NH₃⁹⁺ as a zigzag, lowest π state: a two-sided bound from Temple's inequality, with the next level bounded by Sturmians

An electron moves around these fixed nuclei, with positions (x, y, z) in bohr:
  1: charge 7 at (0.005, 0.002, 0)
  2: charge 1 at (−0.265, −0.243, 0)
  3: charge 1 at (−0.625, −0.063, 0)
  4: charge 1 at (−0.895, −0.308, 0)
E is the lowest level that is odd in z. In atomic units, without the constant repulsion between the nuclei, H = −∇²/2 + V, where V is the sum over the nuclei of −(charge)/(distance from the nucleus). The lowest such state is χ = z times a positive function, as it has no nodes beyond those that its symmetry forces. Since ∇²χ = 0, ∇²(χf) = χΔf, where Δf = ∇²f + 2∇χ·∇f/χ.
A variational calculation with many Gaussians gives E ≈ −9.989 (computed). It guides the search, but the proof does not rely on it. The task is to bound E from both sides, without a basis set. Proved bounds are rounded outwards at each step, and the window comes from the printed bounds.

Let E₁ be the next level among states that are odd in z, as the lowest one is. On these states (H − E)(H − E₁) ≥ 0, as no level lies between. For a trial state with mean ⟨H⟩ < E₁ and variance σ² = ⟨H²⟩ − ⟨H⟩², that gives
  ⟨H⟩ − σ²/(E₁ − ⟨H⟩) ≤ E ≤ ⟨H⟩ (Temple's inequality).
E₁ may be replaced by a proved lower bound that is still above ⟨H⟩, but not by a variational estimate, which is too high. So first bound E₁ from below.

Let T = (k² − ∇²)/2. By the Birman–Schwinger principle, H has as many levels below −k²/2 as −kT⁻¹V has eigenvalues above k. For one nucleus of charge Z, that operator's eigenvalues are Z/n, and its eigenfunctions are the Sturmians of shell n, which are hydrogen-like orbitals that all have the exponent k. Keep the shells n ≤ N on each nucleus, and raise its other eigenvalues to Z/(N + 1). In the inner product ⟨f|T|g⟩, that gives
  −kT⁻¹V ≤ C + F,
where the number C is the sum of Z/(N + 1) over the nuclei, and F is the sum of Z(1/n − 1/(N + 1)) times the projection on each shell that is kept. F has finite rank, so its eigenvalues are those of a small matrix of the Sturmians' overlaps. These are polynomials times exponentials, such as (1 + kR) exp(−kR) for two 1s Sturmians a distance R apart. If C plus F's second largest eigenvalue on these states is at most k, then E₁ ≥ −k²/2. Here are the smallest such k, rounded up, as shells are added:
  N | size of the matrix | C | k | F's two largest eigenvalues | −k²/2, rounded down
  2 | 4 | 3.333 | 3.59 | 1.351, 0.248 | −6.5
  3 | 16 | 2.500 | 3.4 | 2.136, 0.892 | −5.8
At k = 3.4, the condition was verified in interval arithmetic, which proves E₁ ≥ −5.8.

Terms that are alike share a coefficient, and are written as sums:
  Σ is over all the nuclei
  Σ_A is over nucleus 1
  Σ_B is over nucleus 2
  Σ_C is over nucleus 3
  Σ_D is over nucleus 4
  Σ_K is over the pair (1, 2), 0.36 apart
  Σ_L is over the pair (3, 4), 0.36 apart
  Σ_M is over the pair (2, 3), 0.40 apart
Inside a sum, a is the electron's distance from the first nucleus and b from the second. So |∇a| = 1 and Δa = 4/a, and c = ∇a·∇b is the cosine of the angle between the directions to the two nuclei. Also r² = x² + y² + z².

Now take ψ = χP, with P a combination of Slater-like functions, so that Hψ = χ(VP − ΔP/2). The variance is the mean square of Hψ/ψ − ⟨H⟩, the deviation of the local energy. The tables of regions show where that is large, but do not steer the search. Each round scans a fixed list of functions, with exponents and constants sized from the variational calculation, skipping any that are nearly combinations of those in use. Of the candidates that do not raise ⟨H⟩ too far, it keeps the one that gives the least σ². The others shown are sampled afterwards, favouring a low σ² or ⟨H⟩ but leaving out near-ties with the one kept. These rounds are only computed, and the last state is then treated rigorously.

Using the computed E, draw an exponent at random near 0.9√(−2E), and round it. Start with equal orbitals on all the nuclei, P = Σ(exp(−3.9a)).
Then ⟨H⟩ ≈ −8.37 and σ² ≈ 15. Temple's correction is about 15/2.6 ≈ 5.8.

Round 1. The variance comes from these regions:
  region | probability | share of σ² | mean deviation there
  within 0.1 of nucleus 1 | under 0.5% | 1% | −20
  within 0.1 of nucleus 2 | under 0.5% | 3% | 31
  within 0.1 of nucleus 3 | under 0.5% | 3% | 38
  within 0.1 of nucleus 4 | under 0.5% | 4% | 50
  in between | 91% | 89% | within ±0.05
  over 1 from every nucleus | 9% | under 0.5% | −0.5
Some of the candidates have these Laplacians:
  f = Σ_K(exp(−3.9a)/(2 + b)), Δf = Σ_K((−15.6/(a(2 + b)) + 15.21/(2 + b) − 4/(b(2 + b)²) + 7.8c/(2 + b)² + 2/(2 + b)³) exp(−3.9a)).
  f = exp(−6√(1 + r²)), Δf = (36r²/(1 + r²) + 6r²/((1 + r²)√(1 + r²)) − 30/√(1 + r²)) exp(−6√(1 + r²)).
  f = Σ_M((a + b) exp(−1.95a − 1.95b)), Δf = Σ_M((4/a − 7.8(a + b)/a + 4/b − 7.8(a + b)/b − 7.8(1 + c) + 7.605(1 + c)(a + b)) exp(−1.95a − 1.95b)).
  f = Σ_B(exp(−3.9a)/(2 + a)), Δf = Σ_B((−15.6/(a(2 + a)) + 15.21/(2 + a) − 4/(a(2 + a)²) + 7.8/(2 + a)² + 2/(2 + a)³) exp(−3.9a)).
  f = Σ_A(exp(−3.9a)), Δf = Σ_A((15.21 − 15.6/a) exp(−3.9a)).
  f = Σ_K(exp(−3.12a − 0.78b)), Δf = Σ_K((−12.48/a − 3.12/b + 0.6084(17 + 8c)) exp(−3.12a − 0.78b)).
  f = y exp(−3.9√(0.3 + r²))/(0.3 + r²), Δf = (−27.3y/((0.3 + r²)√(0.3 + r²)) − 14y/(0.3 + r²)² + 15.21r²y/(0.3 + r²)² + 19.5r²y/((0.3 + r²)²√(0.3 + r²)) + 8r²y/(0.3 + r²)³) exp(−3.9√(0.3 + r²)).
With the coefficients that minimize σ² for each of the 90 candidates, the results include:
  function | its coefficient | ⟨H⟩ | σ²
  Σ_K(exp(−3.9a)/(2 + b)) | 50 | −9.948 | 0.776
  exp(−6√(1 + r²)) | 760 | −9.519 | 7.35
  Σ_M((a + b) exp(−1.95a − 1.95b)) | 10 | −8.297 | 6.74
  Σ_B(exp(−3.9a)/(2 + a)) | no gain (meaning under about 1%)
  Σ_A(exp(−3.9a)) | 21 | −9.896 | 0.953
  Σ_K(exp(−3.12a − 0.78b)) | 59 | −9.939 | 0.559
  y exp(−3.9√(0.3 + r²))/(0.3 + r²) | no gain
Keep Σ_K(exp(−3.12a − 0.78b)). Rounded, P = Σ(exp(−3.9a)) + 60 Σ_K(exp(−3.12a − 0.78b)).
Then ⟨H⟩ ≈ −9.94 and σ² ≈ 0.56. Temple's correction is about 0.56/4.1 ≈ 0.14.

Round 2. The variance comes from these regions:
  region | probability | share of σ² | mean deviation there
  within 0.1 of nucleus 1 | under 0.5% | 9% | −7
  within 0.1 of nucleus 2 | under 0.5% | 3% | 7
  over 1 from every nucleus | 9% | 12% | 0.9
  elsewhere | 91% | 76% | −0.1
Some of the candidates have these Laplacians:
  f = Σ_A(a exp(−3.9a)), Δf = Σ_A((4/a − 23.4 + 15.21a) exp(−3.9a)).
  f = Σ_K(exp(−0.78a − 3.12b)), Δf = Σ_K((−3.12/a − 12.48/b + 0.6084(17 + 8c)) exp(−0.78a − 3.12b)).
  f = Σ_A(exp(−3.9a)/(0.5 + a)), Δf = Σ_A((−15.6/(a(0.5 + a)) + 15.21/(0.5 + a) − 4/(a(0.5 + a)²) + 7.8/(0.5 + a)² + 2/(0.5 + a)³) exp(−3.9a)).
  f = x² exp(−6√(0.3 + r²)), Δf = (2 + 36r²x²/(0.3 + r²) + 6r²x²/((0.3 + r²)√(0.3 + r²)) − 54x²/√(0.3 + r²)) exp(−6√(0.3 + r²)).
  f = Σ_D(a exp(−6a)), Δf = Σ_D((4/a − 36 + 36a) exp(−6a)).
With the coefficients that minimize σ² for each of the 89 candidates, the results include:
  function | its coefficient | ⟨H⟩ | σ²
  Σ_A(a exp(−3.9a)) | −10 | −9.969 | 0.354
  Σ_K(exp(−3.9a)/(2 + b)) | 41 | −9.961 | 0.293
  Σ_K(exp(−0.78a − 3.12b)) | −3.4 | −9.939 | 0.456
  Σ_A(exp(−3.9a)/(0.5 + a)) | 4.4 | −9.955 | 0.329
  x² exp(−6√(0.3 + r²)) | no gain
  Σ_D(a exp(−6a)) | no gain
Keep Σ_K(exp(−3.9a)/(2 + b)). Rounded, P = Σ(exp(−3.9a)) + 20 Σ_K(exp(−3.12a − 0.78b)) + 40 Σ_K(exp(−3.9a)/(2 + b)).
Then ⟨H⟩ ≈ −9.962 and σ² ≈ 0.30. Temple's correction is about 0.30/4.2 ≈ 0.071.

Round 3. The variance comes from these regions:
  region | probability | share of σ² | mean deviation there
  within 0.1 of nucleus 2 | under 0.5% | 4% | 6
  within 0.1 of nucleus 4 | under 0.5% | 1% | 20
  over 1 from every nucleus | 8% | 10% | 0.6
  elsewhere | 92% | 85% | −0.1
Some of the candidates have these Laplacians:
  f = Σ_K(exp(−3.9a − 1.95b)), Δf = Σ_K((−15.6/a − 7.8/b + 3.8025(5 + 4c)) exp(−3.9a − 1.95b)).
  f = Σ_L(exp(−3a − 3b)), Δf = Σ_L((−12/a − 12/b + 18 + 18c) exp(−3a − 3b)).
  f = x exp(−6√(0.3 + r²)), Δf = (36r²x/(0.3 + r²) + 6r²x/((0.3 + r²)√(0.3 + r²)) − 42x/√(0.3 + r²)) exp(−6√(0.3 + r²)).
  f = Σ_M(exp(−1.95a − 1.95b)), Δf = Σ_M((−7.8/a − 7.8/b + 7.605(1 + c)) exp(−1.95a − 1.95b)).
  f = Σ_L(exp(−1.95a − 1.95b)), Δf = Σ_L((−7.8/a − 7.8/b + 7.605(1 + c)) exp(−1.95a − 1.95b)).
  f = Σ_M(ab exp(−5a − 5b)), Δf = Σ_M((4a/b + 4b/a − 10a(3 + c) − 10b(3 + c) + 2c + 50ab(1 + c)) exp(−5a − 5b)).
  f = Σ_M(exp(−3.9a − 1.95b)), Δf = Σ_M((−15.6/a − 7.8/b + 3.8025(5 + 4c)) exp(−3.9a − 1.95b)).
With the coefficients that minimize σ² for each of the 88 candidates, the results include:
  function | its coefficient | ⟨H⟩ | σ²
  Σ_K(exp(−3.9a − 1.95b)) | −4.2 | −9.957 | 0.270
  Σ_L(exp(−3a − 3b)) | no gain
  x exp(−6√(0.3 + r²)) | −84 | −9.976 | 0.214
  Σ_M(exp(−1.95a − 1.95b)) | 110 | −9.975 | 0.177
  Σ_L(exp(−1.95a − 1.95b)) | no gain
  Σ_M(ab exp(−5a − 5b)) | 180 | −9.971 | 0.198
  Σ_M(exp(−3.9a − 1.95b)) | 1.3 | −9.963 | 0.286
Keep Σ_M(exp(−1.95a − 1.95b)). Rounded, P = Σ(exp(−3.9a)) + 400 Σ_K(exp(−3.12a − 0.78b)) + 1200 Σ_K(exp(−3.9a)/(2 + b)) + 100 Σ_M(exp(−1.95a − 1.95b)).
Then ⟨H⟩ ≈ −9.974 and σ² ≈ 0.18. Temple's correction is about 0.18/4.2 ≈ 0.043.

Round 4. The variance comes from these regions:
  region | probability | share of σ² | mean deviation there
  within 0.1 of nucleus 1 | under 0.5% | 1% | 1.3
  within 0.1 of nucleus 2 | under 0.5% | 6% | 6
  over 1 from every nucleus | 7% | 13% | 0.5
  elsewhere | 93% | 80% | −0.05
Some of the candidates have these Laplacians:
  f = Σ_K(exp(−5a − 5b)), Δf = Σ_K((−20/a − 20/b + 50 + 50c) exp(−5a − 5b)).
  f = Σ_K((a + b)² exp(−1.95a − 1.95b)), Δf = Σ_K((8(a + b)/a − 7.8(a + b)²/a + 8(a + b)/b − 7.8(a + b)²/b + 4(1 + c) − 15.6(1 + c)(a + b) + 7.605(1 + c)(a + b)²) exp(−1.95a − 1.95b)).
  f = Σ_L((b − a) exp(−3.9b)), Δf = Σ_L((−4/a + 4/b − 15.6(b − a)/b + 7.8(c − 1) + 15.21(b − a)) exp(−3.9b)).
  f = Σ_K(ab exp(−3a − 3b)), Δf = Σ_K((4a/b + 4b/a − 6a(3 + c) − 6b(3 + c) + 2c + 18ab(1 + c)) exp(−3a − 3b)).
With the coefficients that minimize σ² for each of the 87 candidates, the results include:
  function | its coefficient | ⟨H⟩ | σ²
  Σ_K(exp(−5a − 5b)) | −110 | −9.976 | 0.109
  Σ_K((a + b)² exp(−1.95a − 1.95b)) | −4.9 | −9.979 | 0.163
  Σ_L((b − a) exp(−3.9b)) | 4.9 | −9.975 | 0.175
  x exp(−6√(0.3 + r²)) | −340 | −9.981 | 0.138
  Σ_K(ab exp(−3a − 3b)) | 1400 | −9.978 | 0.106
Keep Σ_K(ab exp(−3a − 3b)). Rounded, P = Σ(exp(−3.9a)) + 300 Σ_K(exp(−3.12a − 0.78b)) + 2700 Σ_K(exp(−3.9a)/(2 + b)) + 200 Σ_M(exp(−1.95a − 1.95b)) + 1400 Σ_K(ab exp(−3a − 3b)).
Then ⟨H⟩ ≈ −9.978 and σ² ≈ 0.11. Temple's correction is about 0.11/4.2 ≈ 0.026.

Round 5. The variance comes from these regions:
  region | probability | share of σ² | mean deviation there
  within 0.1 of nucleus 1 | under 0.5% | 2% | 1.2
  within 0.1 of nucleus 3 | under 0.5% | 1% | 4.6
  over 1 from every nucleus | 7% | 10% | 0.38
  elsewhere | 93% | 87% | −0.03
Some of the candidates have these Laplacians:
  f = x exp(−3.9√(0.3 + r²))/(0.3 + r²), Δf = (−27.3x/((0.3 + r²)√(0.3 + r²)) − 14x/(0.3 + r²)² + 15.21r²x/(0.3 + r²)² + 19.5r²x/((0.3 + r²)²√(0.3 + r²)) + 8r²x/(0.3 + r²)³) exp(−3.9√(0.3 + r²)).
  f = Σ_A(exp(−6a)), Δf = Σ_A((36 − 24/a) exp(−6a)).
  f = Σ_K(exp(−1.95a − 3.9b)), Δf = Σ_K((−7.8/a − 15.6/b + 3.8025(5 + 4c)) exp(−1.95a − 3.9b)).
With the coefficients that minimize σ² for each of the 86 candidates, the results include:
  function | its coefficient | ⟨H⟩ | σ²
  x exp(−3.9√(0.3 + r²))/(0.3 + r²) | −46 | −9.9846 | 0.0572
  Σ_A(exp(−6a)) | −250 | −9.9793 | 0.0988
  Σ_K(exp(−1.95a − 3.9b)) | 46 | −9.9802 | 0.0995
  x exp(−6√(0.3 + r²)) | −380 | −9.9844 | 0.0584
Keep x exp(−3.9√(0.3 + r²))/(0.3 + r²). Rounded, P = Σ(exp(−3.9a)) + 30 Σ_K(exp(−3.12a − 0.78b)) + 450 Σ_K(exp(−3.9a)/(2 + b)) + 27 Σ_M(exp(−1.95a − 1.95b)) + 250 Σ_K(ab exp(−3a − 3b)) − 50x exp(−3.9√(0.3 + r²))/(0.3 + r²).
Then ⟨H⟩ ≈ −9.985 and σ² ≈ 0.058. Temple's correction is about 0.058/4.2 ≈ 0.014.

Round 6. The variance comes from these regions:
  region | probability | share of σ² | mean deviation there
  within 0.1 of nucleus 1 | under 0.5% | 8% | 1.9
  within 0.1 of nucleus 3 | under 0.5% | 2% | 3.8
  over 1 from every nucleus | 7% | 11% | 0.30
  elsewhere | 93% | 79% | −0.02
Some of the candidates have these Laplacians:
  f = Σ_K(ab exp(−1.95a − 1.95b)), Δf = Σ_K((4a/b + 4b/a − 3.9a(3 + c) − 3.9b(3 + c) + 2c + 7.605ab(1 + c)) exp(−1.95a − 1.95b)).
  f = Σ_C(a² exp(−6a)), Δf = Σ_C((10 − 48a + 36a²) exp(−6a)).
  f = Σ_C(a² exp(−10a)), Δf = Σ_C((10 − 80a + 100a²) exp(−10a)).
With the coefficients that minimize σ² for each of the 85 candidates, the results include:
  function | its coefficient | ⟨H⟩ | σ²
  Σ_K(exp(−5a − 5b)) | −22 | −9.9845 | 0.0492
  Σ_K(ab exp(−1.95a − 1.95b)) | −11 | −9.9871 | 0.0377
  Σ_C(a² exp(−6a)) | no gain
  Σ_A(exp(−6a)) | −42 | −9.9882 | 0.0287
  Σ_C(a² exp(−10a)) | 150 | −9.9849 | 0.0530
Keep Σ_A(exp(−6a)). Rounded, P = Σ(exp(−3.9a)) − 50 Σ_K(exp(−3.12a − 0.78b)) + 650 Σ_K(exp(−3.9a)/(2 + b)) + 28 Σ_M(exp(−1.95a − 1.95b)) + 200 Σ_K(ab exp(−3a − 3b)) − 50x exp(−3.9√(0.3 + r²))/(0.3 + r²) − 42 Σ_A(exp(−6a)).
Then ⟨H⟩ ≈ −9.9882 and σ² ≈ 0.029. Temple's correction is about 0.029/4.2 ≈ 0.0069.

Round 7. The variance comes from these regions:
  region | probability | share of σ² | mean deviation there
  within 0.1 of nucleus 1 | under 0.5% | 3% | −0.4
  within 0.1 of nucleus 2 | under 0.5% | 1% | −0.6
  within 0.1 of nucleus 3 | under 0.5% | 6% | 5
  over 1 from every nucleus | 6% | 4% | 0.12
  elsewhere | 94% | 86% | −0.01
Some of the candidates have these Laplacians:
  f = Σ_C(exp(−6a)), Δf = Σ_C((36 − 24/a) exp(−6a)).
  f = Σ_M(a exp(−3.9b)), Δf = Σ_M((4/a − 15.6a/b + 15.21a − 7.8c) exp(−3.9b)).
With the coefficients that minimize σ² for each of the 83 candidates, the results include:
  function | its coefficient | ⟨H⟩ | σ²
  Σ_K(exp(−1.95a − 3.9b)) | 9.5 | −9.9885 | 0.0256
  Σ_C(exp(−6a)) | −2.8 | −9.9884 | 0.0223
  Σ_M(a exp(−3.9b)) | −1.9 | −9.9882 | 0.0268
  x exp(−6√(0.3 + r²)) | no gain
Keep Σ_C(exp(−6a)). Rounded, P = Σ(exp(−3.9a)) − 50 Σ_K(exp(−3.12a − 0.78b)) + 550 Σ_K(exp(−3.9a)/(2 + b)) + 25 Σ_M(exp(−1.95a − 1.95b)) + 170 Σ_K(ab exp(−3a − 3b)) − 43x exp(−3.9√(0.3 + r²))/(0.3 + r²) − 37 Σ_A(exp(−6a)) − 2.8 Σ_C(exp(−6a)).
Then ⟨H⟩ ≈ −9.9883 and σ² ≈ 0.023. Temple's correction is about 0.023/4.2 ≈ 0.0055.
One more round still finds a gain, but only seven rounds were planned, so stop here.

For the last state kept, integration with interval arithmetic on boxes, with separate bounds at the nuclei and far away, gives −9.98874 ≤ ⟨H⟩ ≤ −9.98783 and σ² ≤ 0.0230. Temple's correction is at most 0.0230/4.18 ≤ 0.00551, which proves −9.99425 ≤ E ≤ −9.98783, a window of 0.0064.